Bounds on the spin states of a square of two-orbital ions with eight electrons

The cluster has eight orbitals and eight electrons, with model parameters in eV:
- ions A, B, C and D: orbitals a and b at ε = 0; U = 1.5, J = 0.3
Each atom has Σ εᵢnᵢ + U Σ nᵢ↑nᵢ↓, plus Kanamori's (U − 5J/2)nᵢnⱼ − 2J Sᵢ·Sⱼ + J(c†ᵢ↑c†ᵢ↓cⱼ↓cⱼ↑ + h.c.) for each pair of its orbitals. The hopping −t Σσ (c†ᵢσ cⱼσ + h.c.) has t = 1.4 for A(a)–B(a), B(a)–C(a), C(a)–D(a) and A(a)–D(a); t = 0.7 for A(b)–B(b), B(b)–C(b), C(b)–D(b) and A(b)–D(b).

E(S) is this finite model's lowest energy with total spin S, measured from 2.4 eV, the rounded minimum without hopping. Which spin is lowest, and how much of the Hilbert space does a proof need?

Bounds are rounded outwards (lower ones down, upper ones up, after a tiny safety margin that can shift even round values). Unless stated otherwise, differences and percentages come from the printed numbers.

Write n(s) for an atom with n electrons and spin s. The atomic multiplets used below are
- A, B, C and D: 1(1/2) at 0; 2(1) at 0.6; 2(0) at 1.2 and 1.8; 3(1/2) at 3

Sort the states of spin S into classes by the multiplet on each atom, merging classes that differ by a symmetry of the bond pattern. If a state's parts have lengths xₖ, then ⟨H⟩ ≥ Σ fₖxₖ² − 2Σ τₖₗxₖxₗ, where fₖ is class k's atomic energy and τₖₗ, for l < k, is the norm of the hopping between two classes. So this comparison matrix's lowest eigenvalue bounds E(S) from below. H also conserves the parity of the electron count in each of {A(a), B(a), C(a), D(a)} and {A(b), B(b), C(b), D(b)}, so each parity sector can have its own matrix, and E(S) is at least the least of their bounds. Numerically a lowest state lies in (even, even) for S = 0 and 3. There the matrix has 57 classes for S = 0 and four classes for S = 3, of which the table lists the main ones.

class | A B C D | f | τ to earlier rows, S = 0 | τ to earlier rows, S = 3 | x² at the bound, S = 0 | true weight
1 | 2(1) 2(1) 2(1) 2(1) | 0 | – | – | 0.016 | 0.255
2 | 2(1) 2(1) 2(1) 2(0) | 0.6 | – | – | 0.021 | <10⁻⁵
3 | 2(1) 2(1) 2(0) 2(0) | 1.2 | – | no such state | 0.019 | 0.048
4 | 3(1/2) 2(1) 1(1/2) 2(1) | 1.8 | – | – | 0.032 | <10⁻⁵
5 | 3(1/2) 2(1) 2(1) 1(1/2) | 1.8 | 4.95 to 1, 3.13 to 2, 2.10 to 3, 3.43 to 4 | 3.13 to 1, 3.13 to 2, 3.96 to 4 | 0.129 | 0.421
6 | 3(1/2) 2(0) 2(1) 1(1/2) | 2.4 | 2.21 to 2, 1.57 to 3, 1.57 to 4 | no such state | 0.047 | 0.004
7 | 3(1/2) 2(1) 1(1/2) 2(0) | 2.4 | 2.71 to 5, 1.75 to 6 | no such state | 0.051 | 0.046
8 | 3(1/2) 2(1) 2(0) 1(1/2) | 2.4 | 2.21 to 2, 1.57 to 3, 1.57 to 4, 1.75 to 7 | no such state | 0.047 | 0.004
9 | 3(1/2) 2(0) 2(0) 1(1/2) | 3 | 2.71 to 3, 2.71 to 7 | no such state | 0.055 | 0.015
10 | 3(1/2) 2(1) 1(1/2) 2(0) | 3 | 1.92 to 5, 0.783 to 6, 0.783 to 8 | no such state | 0.027 | 0.022
11 | 3(1/2) 1(1/2) 3(1/2) 1(1/2) | 3.6 | 3.43 to 5, 1.92 to 6, 1.92 to 8, 2.57 to 9 | no such state | 0.070 | 0.021
12 | 3(1/2) 2(0) 2(0) 1(1/2) | 3 + 1.2 + 1.8 − 2.4 = 3.6 | 1.21 to 7, 1.36 to 10, 1.92 to 11 | no such state | 0.031 | 0.005
13 | 3(1/2) 2(0) 2(0) 1(1/2) | 3 + 1.8 + 1.2 − 2.4 = 3.6 | 1.21 to 7, 1.36 to 10, 1.92 to 11 | no such state | 0.031 | 0.004
14 | 3(1/2) 3(1/2) 1(1/2) 1(1/2) | 3.6 | 2.71 to 5, 1.57 to 6, 1.57 to 8, 2.10 to 9, 1.57 to 12, 1.57 to 13 | no such state | 0.083 | 0.058
the rest | … | … | … | … | 0.341 | 0.097

With their entries unrounded, the whole matrices' lowest eigenvalues are at least −13.898 and −4.630. Next, keep all states below a cut in f. Alone they give an upper bound. Keeping their coupling to the rest, whose own block is replaced by floors from its comparison matrix, gives a lower bound. For S = 0 the cuts keep 11, 373 and 1554 of 1764 states. The last row is a verified diagonalization, and the others took 40 s in all.

method | E(0) | E(1) | E(2) | E(3)
classes by charge alone | ≥ −10.668 | ≥ −9.919 | ≥ −8.226 | ≥ −4.352
classes by multiplet | ≥ −14.281 | ≥ −14.516 | ≥ −11.197 | ≥ −5.289
classes by multiplet and parity | ≥ −13.898 | ≥ −13.967 | ≥ −10.549 | ≥ −4.630
cut at 1 eV | [−13.898, 0.001] | [−13.967, 0.001] | [−10.549, 0.001] | [−4.630, 0.001]
cut at 3 eV | [−12.007, −4.818] | [−10.775, −4.791] | [−6.852, −4.737] | [−4.253, −4.252]
cut at 6 eV | [−6.242, −6.142] | [−6.136, −6.087] | [−5.997, −5.996] | [−4.253, −4.252]
all states | [−6.2006, −6.2005] | [−6.1311, −6.1310] | [−5.9962, −5.9961] | [−4.2527, −4.2526]

For S = 0 the multiplet bound in the sector shown misses the last row's upper end by 7.6975 eV, or 124% of |E(0)|, which measures the gain from hopping. Making the true state's couplings between classes all negative accounts for 16% of the unrounded slack; that part is interference around loops of classes. Finer classes needn't help: for S = 0, 1, 2 and 3, splitting the charge classes by multiplet lowers the bound. The ground state is a singlet, as the same diagonalization puts the spins not shown at or above −0.01 eV, and the triplet is 69.4 to 69.6 meV higher. Given its upper bound, the rows down to the cut at 6 eV already exclude the other spins shown. Comparing the bounds by multiplet and parity with each other would wrongly favour S = 1.

With every hopping scaled, the bound by multiplet and parity and a numerical eigenvector give these brackets.

factor | E(0) | E(1) | E(2) | E(3) | width/|E(0)|
0.25 | [−1.598, −0.752] | [−1.652, −0.703] | [−1.189, −0.597] | [−0.479, −0.407] | 113%
0.5 | [−5.511, −2.361] | [−5.620, −2.282] | [−4.182, −2.115] | [−1.749, −1.553] | 133%
1.5 | [−22.402, −10.254] | [−22.402, −10.199] | [−16.986, −10.095] | [−7.574, −7.024] | 118%
2 | [−30.937, −14.374] | [−30.858, −14.330] | [−23.440, −14.245] | [−10.531, −9.811] | 115%